Seven quantum particles joined as a network of 10 bonds: bounds from springs

Seven distinguishable particles of mass 1 move in the three-dimensional continuum at zero total momentum. They are bonded along 12, 13, 15, 16, 23, 25, 34, 36, 56, 67, and H = Σpᵢ²/2mᵢ + Σ_bonds v(r), with ħ = 1. Bound the ground-state energy E for v = −1/r and v = r³.

Bounds are rounded outwards (lower ones down, upper ones up), and the constants in their formulas in the safe direction. Percentages come from the printed numbers.

If the kinetic energy is at least Σap², with each p conjugate to its bond, then E is at least the sum of the lowest levels e(a) of ap² + v. The naive split divides each particle's 1/2m equally among its bonds. Any springs kr²/2 on the bonds give a split that wastes nothing: if their ground state has ⟨r²⟩ = (3/2)D on a bond, then a = kD²/2 and p = Σₗ⟨rₗ·r⟩pₗ/⟨r²⟩ (optimized Hall–Post). In the tables D, a and e are rounded down in turn, and sums count each bond of a row. For k = 1 the normal modes' z = ω² solve (z³ − 10z² + 27z − 15)(z³ − 10z² + 29z − 21) = 0, and are 0.747, 1.09, 3.48, 3.71, 5.20, 5.77, so Σω = ΣD ≈ 10.38.
bonds | naive a | D | a
12, 15 | 1/8 + 1/6 = 7/24 | 0.958847 | 0.459693
13, 16 | 1/8 + 1/8 = 1/4 | 0.933668 | 0.435867
23, 56 | 1/6 + 1/8 = 7/24 | 0.998539 | 0.498540
25 | 1/6 + 1/6 = 1/3 | 1.023175 | 0.523443
34, 67 | 1/8 + 1/2 = 5/8 | 1.303243 | 0.849221
36 | 1/8 + 1/8 = 1/4 | 0.970627 | 0.471058

For v = −1/r, scaling gives e(a) = −0.25/a. The best springs obey k ∝ 1/D^(3/2), solved by iteration (0.06 s) and rounded.
bond | naive e | e at k = 1 | tuned k | D | a | e
12 (×2) | −0.8572 | −0.5439 | 0.97 | 0.9905 | 0.4758 | −0.5255
13 (×2) | −1.0000 | −0.5736 | 1 | 0.9703 | 0.4707 | −0.5312
23 (×2) | −0.8572 | −0.5015 | 0.86 | 1.0721 | 0.4942 | −0.5059
25 | −0.7500 | −0.4777 | 0.84 | 1.0912 | 0.5001 | −0.5000
34 (×2) | −0.4000 | −0.2944 | 0.23 | 2.5763 | 0.7632 | −0.3276
36 | −1.0000 | −0.5308 | 0.89 | 1.0501 | 0.4907 | −0.5095
Summing over bonds gives E ≥ −7.9788 (naive), −4.8353 (k = 1) and −4.7899 (tuned k). Parabolas α + 0.105 kr²/2 that touch v lie above it, so envelope theory gives Σα + (3/2)Σω ≤ −6.3777 + 13.1141 × √0.105, and E ≤ −2.1282. A Gaussian with variances sD has ⟨H⟩ ≤ 3.2786/s − 7.3011/√s, so E ≤ −4.0646 at s = 0.807. Write it as exp(−ρ²/4s). Any function of this hyperradius ρ sees at most −0.72858∇² − 29.664/ρ in 18 dimensions, the operator that reproduces those terms, so E ≤ −4.1791.
Thus −4.7899 ≤ E ≤ −4.1791. Relative to the best upper bound, the three splits fall short by 91%, 16% and 15%, and the envelope misses by 49%. Tuning the springs closes 7% of the gap left at k = 1.

For v = r³, scaling gives e(a) ≥ 3.45056 a^(3/5). The best springs obey k ∝ √D, solved by iteration (0.06 s) and rounded.
bond | naive e | e at k = 1 | tuned k | D | a | e
12 (×2) | 1.647 | 2.16456 | 0.88 | 1.018871 | 0.456763 | 2.15627
13 (×2) | 1.501 | 2.09653 | 0.87 | 0.993891 | 0.429701 | 2.07868
23 (×2) | 1.647 | 2.27252 | 0.9 | 1.054596 | 0.500477 | 2.27782
25 | 1.784 | 2.33997 | 0.91 | 1.078740 | 0.529474 | 2.35611
34 (×2) | 2.602 | 3.12825 | 1 | 1.308953 | 0.856678 | 3.14470
36 | 1.501 | 2.19651 | 0.89 | 1.026459 | 0.468860 | 2.19035
Summing over bonds gives E ≥ 18.079 (naive), 23.86020 (k = 1) and 23.86140 (tuned k). Parabolas α + 3.15 kr²/2 that touch v lie below it, so envelope theory gives Σα + (3/2)Σω ≥ −4.397 + 14.900 × √3.15, and E ≥ 22.047. A Gaussian with variances sD has ⟨H⟩ ≤ 3.7253/s + 72.513 s^(3/2), so E ≤ 23.942 at s = 0.259. Functions of its hyperradius see at most −0.82785∇² + 0.91213 ρ³ in 18 dimensions, so E ≤ 23.922.
Thus 23.86140 ≤ E ≤ 23.922. Relative to the best upper bound, the three splits fall short by 24%, 0.26% and 0.25%, and the envelope misses by 7.8%. Tuning the springs closes 2% of the gap left at k = 1.